Replacing the long-range repulsion in the pentadienyl cation by a short-range lower bound

The neutral parent is C₅H₇, with the SMILES [CH2]C=CC=C. Its five carbons, numbered in that order, have one π orbital each, and the four bonds are 1–2–3–4–5. The Hamiltonian is H = −t Σ hᵢⱼ + U Σ nᵢ↑nᵢ↓ + Σ Vᵢⱼ(nᵢ − 1)(nⱼ − 1), where hᵢⱼ = Σσ (c†ᵢσ cⱼσ + h.c.) hops along a bond. Here t = 2.4 eV and U = 8 eV. The geometry is idealized as flat, with bonds of 1.4 Å and 120° angles; 1–2–3–4 and 2–3–4–5 are trans. The last sum has each pair of atoms once. At r Å apart, Vᵢⱼ is the screened form U/(2√(1 + 0.6117r²)) rounded to 0.01 eV, which at the shortest distances gives 2.70 eV at 1.40 Å, 1.87 eV at 2.42 Å and 1.31 eV at 3.70 Å.

E₀ is the lowest energy of this finite Pariser–Parr–Pople model with four π electrons. How much of the repulsion can a short-range model keep, while staying below it as an operator?

Bounds are rounded outwards (lower ones down, upper ones up), and the uniform repulsion W is rounded down. Errors come from the printed numbers.

Up to one-body terms the repulsion is ½Σᵢⱼ Vᵢⱼnᵢnⱼ, with Vᵢᵢ = U. Its rows for inequivalent atoms are:
atom 1: 8.00, 2.70, 1.87, 1.31, 1.02
atom 2: 2.70, 8.00, 2.70, 1.87, 1.31
atom 3: 1.87, 2.70, 8.00, 2.70, 1.87

Put xᵢ = nᵢ − ρᵢ, with ρ = (0.74, 0.91, 0.7, 0.91, 0.74) rounded from the symmetry-averaged density of H's numerical ground state, so that Σxᵢ = 0; all eigenvalues below are on such neutral vectors. If V − W is positive semidefinite on them, dropping ½x·(V − W)x can only lower the energy. This is Onsager's argument, and it leaves the repulsion W and a one-body potential. The simpler model's ground state, tried in the full H, also gives an upper bound. A uniform on-site W can be as large as V's least eigenvalue, 4.883 eV, whose charge pattern is (0.20, −0.51, 0.63, −0.51, 0.20). With W = 4.88 eV, the dropped term's mean in H's numerical ground state is spread over V's eigenvectors as follows.

eigenvalue v | ⟨x²⟩ along it | ½(v − 4.88)⟨x²⟩
4.883 | 0.6013 | 0.001
5.101 | 0.5382 | 0.059
5.987 | 0.3816 | 0.211
8.009 | 0.1790 | 0.280

A small semidefinite program then chooses, for each of two ranges, a W that is positive semidefinite on neutral vectors and makes that mean nearly least, and V − W ⪰ 0 is checked exactly after rounding. The table has one entry of each symmetry class where some W isn't 0.

atom or pair | V | W on-site | W up to one bond
1 | 8.00 | 5.82 | 6.97
2 | 8.00 | 4.44 | 6.12
3 | 8.00 | 5.25 | 5.11
1–2 | 2.70 | 0 | 1.39
2–3 | 2.70 | 0 | 0.33

Each interacting model's energy is certified by Cholesky factorization in every spin sector, in about 0.01 s. The best determinant found, which breaks spin symmetry with |n↑ − n↓| up to 0.41, gives −8.886 eV, which is 0.970 eV above the last row's upper bound. Errors are measured from that bound, as shares of this correlation energy.

W | largest eigenvalue of V − W | dropped term's mean in H's state | Σ⟨nᵢ↑nᵢ↓⟩ in the simpler model | E₀ ≥ | E₀ ≤ | lower bound's error
none (Hartree) | 8.01 | 4.700 | 0.81 | −15.427 | −8.745 | 574%
uniform on-site | 3.13 | 0.551 | 0.49 | −10.434 | −9.828 | 60%
on-site | 2.84 | 0.370 | 0.48 | −10.242 | −9.840 | 40%
up to one bond | 0.30 | 0.076 | 0.48 | −9.934 | −9.855 | 8.0%
all of V | 0.00 | 0.000 | 0.47 | −9.857 | −9.856 | –

Cutting V off in the fluctuations x, while keeping the one-body potential, isn't safe. Taking U alone or U and the bonds' Vᵢⱼ as W leaves least eigenvalues of −3.12 and −2.82 eV in V − W, and gives energies of about −7.935 and −9.661 eV, both above E₀.